Temple and Schur bounds for Mn₅ as a strip of 3 edge-sharing triangles

Sites 1, 2, 4, 5 are Mn⁴⁺ (s = 3/2); site 3 is Mn³⁺ (s = 2). H = Σ J Sᵢ·Sⱼ over 7 bonds (model values, cm⁻¹):
J = 30 on 1–3, 3–5
J = 25 on 3–4
J = 20 on 2–3
J = −20 on 1–2, 4–5
J = 10 on 2–4
Bound E(S), the lowest energy of total spin S, and find the ground state's spin.

Bounds are rounded outwards (lower ones down, upper ones up), and the squared elements w and the terms of Schur's sum are rounded up. Errors and differences come from the printed numbers.

With S(…) summing spins, H is H₀ = −20 S₁·S₂ − 20 S₄·S₅ + 25 S(1,2,4,5)·S₃ plus V = 5 S₁·S₃ − 5 S₂·S₃ + 10 S₂·S₄ + 5 S₃·S₅. If S(1,2), S(4,5) and S(1,2,4,5) have spins a, b and c, H₀ has Kambe's levels ε = −10 a(a+1) − 10 b(b+1) − 12.5 c(c+1) + 12.5 S(S+1) + 75. Piece by piece,
  5 S₃·S(1,5) ≥ −5×2×(3 + 1) = −40
  −5 S₂·S₃ ≥ −5×(3/2)×2 = −15
  10 S₂·S₄ ≥ −10×(3/2)×(3/2 + 1) = −37.5
So V ≥ −40 − 15 − 37.5 = −92.5.

By Weyl, a sector's nth level is at least its nth ε − 92.5; ρ is this bound for n = 2. Its first Kambe state has ⟨H⟩ = η ≥ E, where each bond of V adds J × projection factors × the dot product of the groups it joins. V's squared elements w to other states follow from 6j symbols, and only nonzero ones are listed. Temple gives E ≥ η − Σw/(ρ − η) if η < ρ. The Schur complement gives E ≥ L if L < ρ and Σ w/(ε − 92.5 − L) ≤ η − L.

S = 4, 31 multiplets: (a, b, c) = (3, 3, 6) at ε = −440, (3, 3, 5) at −290, (2, 3, 5) at −230, (3, 2, 5) at −230, …
  η = −440 + 5×(1/4)×(−14) − 5×(1/4)×(−14) + 10×(1/2)×(1/2)×9 + 5×(1/4)×(−14) = −435, and ρ = −382.5.
  To (3, 3, 5) at −290: w = (5 − 5 − 5)²×13/22 < 14.78
  To (2, 3, 5) at −230: w = (5 + 5)²×13/11 < 118.2
  To (3, 2, 5) at −230: w = 5²×13/11 < 29.55
  Temple: E ≥ −435 − 162.53/52.5 ≥ −438.096.
  Schur: L = −436.569 works, as 14.78/54.069 + 118.2/114.069 + 29.55/114.069 ≤ 0.2734 + 1.0363 + 0.2591 = 1.5688 ≤ 1.569.

S = 3, 39 multiplets: (a, b, c) = (3, 3, 5) at ε = −390, (2, 3, 5) at −330, (3, 2, 5) at −330, (3, 3, 4) at −265, …
  η = −390 + 5×(1/4)×(−12) − 5×(1/4)×(−12) + 10×(1/2)×(1/2)×3 + 5×(1/4)×(−12) = −397.5, and ρ = −422.5.
  To (2, 3, 5) at −330: w = (4×5 + 4×5 + 5×10)²×9/200 = 364.5
  To (3, 2, 5) at −330: w = (5×10 + 4×5)²×9/200 = 220.5
  To (3, 3, 4) at −265: w = (5 − 5 − 5)²×1 = 25
  To (2, 3, 4) at −205: w = (5 + 5)²×22/25 = 88
  To (3, 2, 4) at −205: w = 5²×22/25 = 22
  Temple fails, as η ≥ ρ.
  Schur: L = −437.528 works, as 364.5/15.028 + 220.5/15.028 + 25/80.028 + 88/140.028 + 22/140.028 ≤ 24.2548 + 14.6727 + 0.3124 + 0.6285 + 0.1572 = 40.0256 ≤ 40.028.

S = 2, 40 multiplets: (a, b, c) = (3, 3, 4) at ε = −340, (2, 3, 4) at −280, (3, 2, 4) at −280, (3, 3, 3) at −240, …
  η = −340 + 5×(1/4)×(−10) − 5×(1/4)×(−10) + 10×(1/2)×(1/2)×(−2) + 5×(1/4)×(−10) = −357.5, and ρ = −372.5.
  To (2, 3, 4) at −280: w = (5 + 5 + 10)²×11/8 = 550
  To (3, 2, 4) at −280: w = (10 + 5)²×11/8 < 309.4
  To (3, 3, 3) at −240: w = (5 − 5 − 5)²×33/28 < 29.47
  To (2, 2, 4) at −220: w = 10²×11/80 = 13.75
  To (2, 3, 3) at −180: w = (5 + 5)²×33/56 < 58.93
  To (3, 2, 3) at −180: w = 5²×33/56 < 14.74
  Temple fails, as η ≥ ρ.
  Schur: L = −395.728 works, as 550/23.228 + 309.4/23.228 + 29.47/63.228 + 13.75/83.228 + 58.93/123.228 + 14.74/123.228 ≤ 23.6784 + 13.3202 + 0.4661 + 0.1653 + 0.4783 + 0.1197 = 38.228 ≤ 38.228.

S = 5, 20 multiplets: (a, b, c) = (3, 3, 6) at ε = −315, (3, 3, 5) at −165, (2, 3, 5) at −105, (3, 2, 5) at −105, …
  η = −315 + 5×(1/4)×(−9) − 5×(1/4)×(−9) + 10×(1/2)×(1/2)×9 + 5×(1/4)×(−9) = −303.75, and ρ = −257.5.
  To (3, 3, 5) at −165: w = (5 − 5 − 5)²×189/176 < 26.85
  To (2, 3, 5) at −105: w = (5 + 5)²×189/88 < 214.8
  To (3, 2, 5) at −105: w = 5²×189/88 < 53.7
  Temple: E ≥ −303.75 − 295.35/46.25 ≥ −310.136.
  Schur: L = −306.753 works, as 26.85/49.253 + 214.8/109.253 + 53.7/109.253 ≤ 0.5452 + 1.9661 + 0.4916 = 3.0029 ≤ 3.003.

Diagonalization certifies −435.82586 ≤ E(4) ≤ −435.82585. Errors from that upper end, relative to η − E ≈ −435 + 435.82585 = 0.82585, with Schur and Ritz keeping the lowest Kambe states exactly:
  Weyl: ≥ −532.5 (11706%)
  Temple: ≥ −438.096 (275%)
  1 state: ≥ −436.569 (90%), ≤ −435 (100%)
  2 states: ≥ −436.460 (77%), ≤ −435.103 (88%)
  4 states: ≥ −435.8278 (0.24%), ≤ −435.8202 (0.68%)
  5 states: ≥ −435.8278 (0.24%), ≤ −435.8202 (0.68%)
  10 states: ≥ −435.82623 (0.046%), ≤ −435.8247 (0.14%)

For other spins Weyl gives E(1) ≥ −382.5 from (3, 3, 3), E(0) ≥ −332.5 from (3, 3, 2), E(6) ≥ −257.5 from (3, 3, 6), and no less for the rest. That leaves S = 3 and 4 open. With every sector diagonalized, E(4) ≤ −435.82585 and any other spin has E ≥ −406.9878, so 4 is lowest, by at least 28.83805 cm⁻¹.